Cutting a 12-site piece of the triangular lattice into fragments: lower bounds in the Hubbard model

The sites, with one orbital each, lie on a triangular grid:

 1   2   3   4
   5       6   7   8
             9  10
      11  12

The 17 nearest-neighbour bonds are 1–2–3–4, 6–7–8, 9–10, 11–12, 1–5, 2–5, 3–6, 4–6, 4–7, 6–9, 7–9, 7–10, 8–10 and 9–12. The Hamiltonian is H = −t Σ hᵢⱼ + U Σ nᵢ↑nᵢ↓, where hᵢⱼ = Σσ (c†ᵢσ cⱼσ + h.c.) hops along a bond. Here t = 1 and U = 8, so energies are in units of t.

We bound E₀, the lowest energy of this finite lattice model with 12 electrons, using interacting pieces of at most six sites.

Bounds are rounded outwards (lower ones down, upper ones up, after a tiny safety margin that can shift even round values), unless marked “about”. Gaps and percentages come from the printed numbers.

From above, the best determinant found, which breaks spin symmetry with |n↑ − n↓| up to 0.97, gives −3.211 and a Lanczos vector of spin 0 over 853,776 determinants gives E₀ ≤ −4.358, with a hopping energy of −8.24. For a lower bound, put xᵢ = nᵢ − 1 and qᵢ = xᵢ²/2. Since Σxᵢ = 0, the on-site terms equal 8Σqᵢ, and any multiple μΣxᵢ can be subtracted. If H is cut into pieces, E₀ is at least the sum of their lowest eigenvalues, each taken over all electron numbers N and spins S (Anderson's bound).

Start with the bonds. Each term is shared equally among those of the 17 pieces that contain it. Here μ = 0. Like pieces share a row.

piece | how many | N, S | energy ≥
−h₁₂ + 4q₁ + (8/3)q₂ | 3 | 2, 0 | −0.936750
−h₁₅ + 4(q₁ + q₅) | 1 | 2, 0 | −0.828428
−h₂₃ + (8/3)(q₂ + q₃) | 2 | 2, 0 | −1.070368
−h₃₆ + (8/3)q₃ + 2q₆ | 3 | 2, 0 | −1.148741
−h₄₇ + (8/3)q₄ + 1.6q₇ | 2 | 2, 0 | −1.200001
−h₆₇ + 2q₆ + 1.6q₇ | 2 | 2, 0 | −1.293172
−h₆₉ + 2(q₆ + q₉) | 1 | 2, 0 | −1.236068
−h₇₈ + 1.6q₇ + 4q₈ | 1 | 2, 0 | −1.041312
−h₉,₁₂ + 2q₉ + 4q₁₂ | 1 | 2, 0 | −1.000001
−h₁₁,₁₂ + 8q₁₁ + 4q₁₂ | 1 | 2, 0 | −0.605552

So E₀ ≥ −3×0.936750 − 0.828428 − 2×1.070368 − 3×1.148741 − 2×1.200001 − 2×1.293172 − 1.236068 − 1.041312 − 1.000001 − 0.605552 = −18.094916. The pieces' ground states disagree: ⟨q₁₂⟩ is 0.042 in {11, 12} but 0.100 in {9, 12} (the symmetry-averaged trial state has 0.038). Moving a little of a term to the piece where it contributes the higher energy raises the sum.

The next table tunes the shares, then adds a free-electron piece that spans the whole graph (its minimum is −Σ|one-electron levels|), and then lets overlapping pieces trade terms Sᵢ·Sⱼ, xᵢxⱼ and longer hops that cancel in the sum. Each entry has its own tuned μ. A piece that lies inside a larger one is dropped.

pieces | how many | sites in each | equal | tuned | free piece | trades | gap/hopping energy | seconds
bonds | 17 | 2 | −18.095 | −17.668 | −12.279 | −12.279 | 96% | 2.7
stars (a site and its neighbours) | 6 | 3–6 | −5.956 | −4.901 | −4.901 | −4.774 | 5.0% | 6.8
connected triples | 26 | 3 | −10.274 | −7.026 | −7.026 | −6.859 | 30% | 6.6
connected sets of four | 41 | 4 | −9.938 | −5.503 | −5.503 | −5.257 | 11% | 49

For the stars, the three steps remove 66%, 0% and 8% of the equal shares' gap. Without the free piece, the tuned bonds do worse than simply dropping U, which gives about −16.78.

Here is a whole certificate on the stars, with the shares from the column “tuned” rounded. Here μ = 0.42. A piece's slack is its mean in the trial state less its bound.

piece | copies | N, S | energy ≥ | slack
−(h₁₂ + h₁₅ + h₂₅) − 0.33h₂₃ + 8(q₁ + q₅) + 5.84q₂ − 0.1q₃ − 0.42(x₁ + x₅) − 0.16x₂ + 0.01x₃ | 1 | 3, 1/2 | −0.912 | 0.028
−0.67h₂₃ − 0.43h₃₄ − 0.49h₃₆ − 0.1h₄₆ + 2.16q₂ + 6.99q₃ + 0.35q₄ + 0.42q₆ − 0.26x₂ − 0.17(x₃ + x₆) − 0.14x₄ | 1 | 4, 0 | −0.601 | 0.111
−0.57h₃₄ − 0.51h₃₆ − 0.81h₄₆ − 0.61h₄₇ − 0.5h₆₇ − 0.36h₆₉ − 0.2h₇₉ + 1.11q₃ + 7.06q₄ + 6.04q₆ + 1.35q₇ + 0.3q₉ − 0.26x₃ − 0.12x₄ + 0.06x₆ − 0.14x₇ − 0.07x₉ | 1 | 5, 1/2 | −0.940 | 0.155
−0.09h₄₆ − 0.39h₄₇ − 0.43h₆₇ − 0.2h₆₉ − (h₇₈ + h₈,₁₀) − 0.58h₇₉ − 0.95h₇,₁₀ − 0.62h₉,₁₀ + 0.59q₄ + 0.82q₆ + 6.65q₇ + 8q₈ + 1.83q₉ + 7.48q₁₀ − 0.16x₄ − 0.2x₆ − 0.26x₇ − 0.42x₈ − 0.37x₉ − 0.3x₁₀ | 1 | 6, 1 | −1.329 | 0.099
−0.07h₆₇ − 0.44h₆₉ − 0.22h₇₉ − 0.05h₇,₁₀ − 0.38h₉,₁₀ − 0.41h₉,₁₂ + 0.72q₆ + 6q₉ + 0.52q₁₀ + 0.74q₁₂ − 0.11x₆ − 0.02x₇ + 0.01x₉ − 0.12x₁₀ − 0.05x₁₂ | 1 | 5, 1/2 | −0.482 | 0.138
−0.59h₉,₁₂ − h₁₁,₁₂ − 0.13q₉ + 8q₁₁ + 7.26q₁₂ + 0.01x₉ − 0.42x₁₁ − 0.37x₁₂ | 1 | 4, 0 | −0.654 | 0.029

So E₀ ≥ −0.912 − 0.601 − 0.940 − 1.329 − 0.482 − 0.654 = −4.918. The slacks add up to 0.560, which is this certificate's gap, and 28% of that lies in the piece on {3, 4, 6, 7, 9}. The best entry in the table of all the cuts gives −4.774 ≤ E₀ ≤ −4.358.